Casimir inequalities for a spin-(1, ½, ½) Heisenberg strip with three sites, three squares and five pentagons per cell

Each cell n ∈ ℤ has spins aₙ, bₙ and cₙ of lengths 1, ½ and ½ (ħ = 1), and

H = Σₙ [aₙ·bₙ + aₙ·cₙ + aₙ·bₙ₊₁ + bₙ·cₙ₊₁ + cₙ·aₙ₊₁ + cₙ·aₙ₊₂].

Bound the ground-state energy per cell, e, in exact rationals by adding angular momenta.

Bounds and percentage ranges are rounded outwards (lower ends down, upper ends up), but a fraction's decimal after ≈ is rounded to the nearest. The gap and percentages come from the printed bounds.

Averaged over n, let x = ⟨aₙ·bₙ⟩, y = ⟨aₙ·cₙ⟩, z = ⟨aₙ·bₙ₊₁⟩, u = ⟨bₙ·cₙ₊₁⟩, v = ⟨cₙ·aₙ₊₁⟩ and w = ⟨cₙ·aₙ₊₂⟩, so that e = x + y + z + u + v + w. A block here is two groups of spins, with one coupling inside each and one between them. The pairs in a group of total length A add up to [A(A + 1) − Σs(s + 1)]/2, and groups of lengths A ≥ B have a scalar product in [−B(A + 1), AB]. A block's lowest level is a linear inequality on the means, and a linear program combines these.

Single bonds give x ≥ −1, y ≥ −1, z ≥ −1, u ≥ −3/4, v ≥ −1 and w ≥ −1, so e ≥ −1 − 1 − 1 − 3/4 − 1 − 1 = −23/4 = −5.75.

Blocks of three spins:
- b₂·(a₁ + a₂) ≥ −½×(2 + 1), so x + z ≥ −3/2 (the last optimum had −2).
- c₁·(a₁ + a₃) ≥ −½×(2 + 1), so y + w ≥ −3/2 (was −2).
- c₂·(b₁ + a₃) ≥ −½×(3/2 + 1), so u + v ≥ −5/4 (was −7/4).
Then e = (x + z) + (y + w) + (u + v) ≥ −3/2 − 3/2 − 5/4 = −17/4 = −4.25. An optimal point is x = −3/4, y = −3/4, z = −3/4, u = −1/2, v = −3/4, w = −3/4.

Blocks of four spins:
- b₂·(a₁ + a₂ + c₃) ≥ −½×(5/2 + 1), so x + z + u ≥ −7/4 (was −2).
- c₁·(a₁ + a₂ + a₃) ≥ −½×(3 + 1), so y + v + w ≥ −2 (was −9/4).
Then e = (x + z + u) + (y + v + w) ≥ −7/4 − 2 = −15/4 = −3.75. An optimal point is x = −1/2, y = −1/2, z = −1, u = −1/4, v = −1, w = −1/2. Such blocks of five or six gain nothing in x, y, z, u, v and w alone.

All two-group blocks of up to six among nine consecutive spins (ordered a₁, b₁, c₁, a₂, …), with 24 unknowns, give e ≥ −3.4207 from 23 inequalities, a separate certificate that is not printed.

From above, take products of blocks in which two groups at full length are coupled to their least total spin. The projection theorem gives the moments, and a bond between blocks has their product. Periods of 1, 2 and 3 cells were searched.
- Single spins, repeated every cell: point a₁ up and b₁, c₁ down. Then x = −1/2, y = −1/2, z = −1/2, u = 1/4, v = −1/2 and w = −1/2, so e ≤ −9/4 = −2.25.
- Pairs: nothing lower was found.
- Up to four spins, repeated every two cells: couple a₃ + a₄ (spin 2) with c₂ + b₄ (spin 1) to total spin 1, pointing up, so that, for example, ⟨c₂·a₃⟩ = −3/4, ⟨aᶻ₃⟩ = 3/4 and ⟨cᶻ₂⟩ = −1/4; point b₁, c₁ down. Then x = (−3/8 − 3/4)/2 = −9/16, y = (−3/8 − 3/16)/2 = −9/32, z = (−3/4 − 3/8)/2 = −9/16, u = 1/8, v = (−3/8 − 3/4)/2 = −9/16 and w = (−3/8 − 3/4)/2 = −9/16, so e ≤ −77/32 ≈ −2.4063.

Numerically, locally translation-invariant density matrices on 9 spins certify e ≥ −3.306 (0.5 s for the best cluster tried), and a matrix-product state of bond dimension 32 certifies e ≤ −3.142 (0.9 s). The gap between the rational bounds −3.4207 (from all two-group blocks) and −77/32 is 1.01, about 32% of |e| ≈ 3.142. By the numerical bounds, the rational lower bound's own error is 11 to 28% of that gap.

The matrix-product state has x = −0.630, y = −0.587, z = −0.746, u = 0.049, v = −0.684 and w = −0.544 (uncertified). Its excess over −15/4, which includes its own error, is the sum of each inequality's slack times its multiplier:

inequality | slack | multiplier | product
x + z + u ≥ −7/4 | 0.423 | 1 | 0.423
y + v + w ≥ −2 | 0.185 | 1 | 0.185

These products, from the rounded means, add up to 0.608.

With coupling J on the w bonds, e = x + y + z + u + v + Jw. Keep to coupled pairs. Other blocks then matter too:
- c₁·(a₁ + a₂) ≥ −½×(2 + 1), so y + v ≥ −3/2.

J | optimal x, y, z, u, v, w | e ≥
0 to 1 | −1, −1, −1/2, −1/4, −1/2, −1/2 | −13/4 − (1/2)J
1 to 4 | −1, −1/2, −1/2, −1/4, −1/2, −1 | −11/4 − J